Two electrons in an elliptic quantum dot in a magnetic field

Two electrons in a trap with frequencies 1 and 2, and a magnetic field of cyclotron frequency 0.5, have the relative Hamiltonian H = p² + ¼[1.0625x² + 4.0625y²] − 0.25L + λ/r on ℝ², in oscillator units, with λ = 2 and L the angular momentum. E₁ ≤ E₂ ≤ … are its triplet levels that are odd under inversion.

Bounds, including ρ, are rounded outwards (lower ones down, upper ones up), and the starting bound on E₅ is lowered by a further 0.001. Gaps come from the printed numbers.

At λ = 0 the modes have frequencies ½[√(3² + 0.5²) ∓ √(1² + 0.5²)], so the levels 0.961674(i + ½) + 2.079708(j + ½), with i + j odd, begin with 2.4824 at (1, 0), 3.6004 at (0, 1), 4.4057 at (3, 0), 5.5237 at (2, 1) and 6.3291 at (5, 0). The tangent 2/r ≥ 3/2.09 − r²/2.09³ takes 0.43815 off each squared trap frequency, leaving modes 0.7205 and 1.9633. So E₁ ≥ 3.497 from 1.4354 + 1.5 × 0.7205 + 0.5 × 1.9633 and E₂ ≥ 4.740 from 1.4354 + 0.5 × 0.7205 + 1.5 × 1.9633.

Trial functions are rᵏ exp(ilθ) exp(−0.35r²), with θ the angle from the x axis and |l| ≤ k ≤ D. H sends rᵏ to (l² − k²)rᵏ⁻² + λrᵏ⁻¹ + (1.4k + 1.4 − 0.25l)rᵏ + (0.525625 − 0.75 cos²θ)rᵏ⁺², and between l = −1, 1 and 3, cos²θ has diagonal 1/2, 1/2, 1/2 and couplings 1/4 and 1/4.

Levels rise with λ, and if Eₙ₊₁ ≥ ρ, a state with mean η < ρ and variance σ² proves Eₙ ≥ η − σ²/(ρ − η). So start from E₅ ≥ 6.328, and raise λ while the Ritz value of E₄ (D = 28) stays under that.
λ | Ritz values just below η | η − σ²/(ρ − η) | from here on
1.5 | 3.44, 4.72, 5.19 | 6.2897 − (2.3×10⁻¹³)/(6.328 − 6.2897) | E₄ ≥ 6.289

At λ = 2, take ρ = 6.289. On the lowest three Ritz vectors, each negative eigenvalue μ of H − ρ against (H − ρ)² gives one of Lehmann's lower bounds ρ + 1/μ, from E₃ down. E₁'s gap is relative to its Coulomb shift 1.24.
D | functions | E₃ | E₂ | E₁ | σ² for E₁ | gap | time
4 | 12 | [5.01, 5.80] | [3.99, 5.10] | [3.39, 3.76] | 0.14 | 30% | 10 ms
6 | 24 | [5.14, 5.51] | [5.024, 5.070] | [3.7190, 3.7283] | 0.019 | 0.75% | 20 ms
8 | 40 | [5.372, 5.450] | [5.0632, 5.0660] | [3.72499, 3.72578] | 0.0019 | 0.064% | 20 ms
12 | 84 | [5.4390, 5.4405] | [5.065579, 5.065605] | [3.7255628, 3.7255677] | 1.2×10⁻⁵ | 0.00040% | 50 ms
16 | 144 | [5.440334, 5.440346] | [5.06560163, 5.06560179] | [3.725566714, 3.725566736] | 5.4×10⁻⁸ | 1.8×10⁻⁶% | 70 ms
For E₁ alone, ρ = 4.740 would have served too. E₁'s trial state has weights 0.0005, 0.0145, 0.2736, 0.6285, 0.0766, 0.0059, 0.0004 in l = −5, −3, −1, 1, 3, 5, 7, and under 0.0001 in each other l.